The ground-state spin of Fe₈ as a sulfide-bridged trigonal prism with both ends capped

Sites 1, 8 are Fe³⁺ (s = 5/2); sites 2…7 are Fe²⁺ (s = 2). H = Σ J Sᵢ·Sⱼ over 15 bonds (model values, cm⁻¹):
J = 250 on 1–2, 1–3, 1–4, 5–8, 6–8, 7–8
J = 150 on 2–3, 2–4, 2–5, 3–4, 3–6, 4–7, 5–6, 5–7, 6–7
Without diagonalizing, which total spin from 0 to 17 has the least energy E(S)? M is the total Sᶻ.

Bounds are rounded outwards (lower ones down, upper ones up). Differences and the percentage come from the printed bounds.

Lieb–Mattis fails on the loop 1–2–3–1, with its 3 antiferromagnetic bonds. A best collinear state turns 2, 3, 4, 8 down and frustrates 2–3, 2–4, 3–4, 5–6, 5–7, 6–7, for an energy −12900 + 2×3600 = −5700 and |M| = 0.

S(A) sums the spins on the sites A, and a ⊗ b → c gives the sizes of two spins and of their sum. In a coupled state Sᵢ acts as gᵢS(A) (projection theorem), with g = 1 at first. Joining A to B adds the energy K times the product S(A)·S(B), where K = Σ J gᵢgⱼ over the bonds between them:
  Align S(3,4) to 4: g = 1/2, inner bonds 150×4 = 600.
  Align S(6,7) to 4: g = 1/2, inner bonds 150×4 = 600.
  S₁ with S(3,4), 5/2 ⊗ 4 → 3/2: product (3.75 − 8.75 − 20)/2 = −12.5, K = 2×250×(1/2) = 250, energy −3125; g scales by (8.75 − 12.5)/3.75 = −1 and 2.
  S(1,3,4) with S(6,7), 3/2 ⊗ 4 → 5/2: product (8.75 − 3.75 − 20)/2 = −7.5, K = 2×150×(1/2) = 150, energy −1125; g scales by (3.75 − 7.5)/8.75 = −3/7 and 10/7.
  S(1,3,4,6,7) with S₈, 5/2 ⊗ 5/2 → 1: product (2 − 8.75 − 8.75)/2 = −7.75, K = 2×250×(5/7) = 2500/7, energy −19375/7; g scales by 1/2 and 1/2.
  S(1,3,4,6,7,8) with S₂, 1 ⊗ 2 → 3: product (12 − 2 − 6)/2 = 2, K = 250×(3/14) + 2×150×(−3/14) = −75/7, energy −150/7; g scales by (2 + 2)/12 = 1/3 and 2/3.
  S(1,2,3,4,6,7,8) with S₅, 3 ⊗ 2 → 1: product (2 − 12 − 6)/2 = −8, K = 150×(2/3) + 2×150×(5/42) + 250×(1/6) = 3725/21, energy −29800/21.
So min E ≤ 2×600 − 3125 − 1125 − 19375/7 − 150/7 − 29800/21 = −21775/3, with S = 1. A matrix-product state certifies E(0) ≤ −7996.8. Any sector with a lower bound above that is out.

Split H − 875M into solvable pieces, whose minima add up to a lower bound. M′ is a piece's own M:
  150 S₂·S₅ − 250M′ is least at 2 ⊗ 2 → 1: 150×(−5) − 250×1 = −1000; likewise S₃·S₆ and S₄·S₇
  50 S(1,2,3)² − 250M′ is least at spin 3/2: 50×3.75 − 250×(3/2) = −187.5; likewise S(1,2,4)², S(1,3,4)², S(5,6,8)², S(5,7,8)² and S(6,7,8)²
  25 S(1,2,3,4)² − 125M′ is least at spin 3/2: 25×3.75 − 125×(3/2) = −93.75; likewise S(5,6,7,8)²
Bonds in several pieces get their full J: 2×100 + 50 = 250 on 1–2; 100 + 50 = 150 on 2–3 (and bonds equivalent by symmetry). The pieces' fields total 3×250 + 125 = 875 on every site. Subtract the squares' s(s+1) terms, 7562.5. The sum is −3×1000 − 6×187.5 − 2×93.75 − 7562.5 = −11875, so at M = S, E(S) ≥ −11875 + 875S. That reaches −7996.8 at S ≈ 4.43, and excludes S ≥ 5.

A moment bound minimizes ⟨H⟩ requiring only ⟨O†O⟩ ≥ 0 for spin polynomials O of a given degree (at degree 3, scalars and vectors on connected sites), and that S² acts as S(S+1) in the moments used. Optimality adds two facts about a sector's lowest state: ⟨[H, Sᵢ·Sⱼ×Sₖ]⟩ = 0, and ⟨[O, [H, O]]⟩ ≥ 0 for O = Σ c Sᵢ·Sⱼ. Certified bounds on E(S) (costs are for S = 0), with a dash where one wasn't run:
S | multiplets | degree 1 (6 moments, <0.1 s) ≥ | degree 2 (59, <0.1 s) ≥ | + optimality (59, 0.1 s) ≥ | + degree 3 (305, 1 s) ≥ | trial ≤
0 | 1325 | −9045.9 | −8139.8 | −8104.2 | −8010.6 | −7996.8
1 | 3785 | −8920.9 | −8012.4 | −7976.1 | −7889.0 | −7852.2
2 | 5720 | −8670.9 | −7755.6 | – | – | –
3 | 6910 | −8295.9 | −7368.2 | – | – | –
4 | 7285 | −7795.9 | – | – | – | –
The spins not listed are already excluded.

Degree 1 removes S = 4; degree 2 removes S = 2 and 3; optimality removes S = 1. E(0) is enclosed to 13.8 cm⁻¹ (0.17% of 7996.8). So the ground state has S = 0, as the collinear state suggests. The lowest level of another spin lies between −7889 + 7996.8 = 107.8 and −7852.2 + 8010.6 = 158.4 cm⁻¹ higher.

Uncertified, symmetrized ⟨Sᵢ·Sⱼ⟩ at S = 0 in the last relaxation (trial state in brackets), for one bond of each symmetry class: −4.29 (−4.30) on 1–2, 0.79 (0.83) on 2–3, −5.08 (−5.09) on 2–5.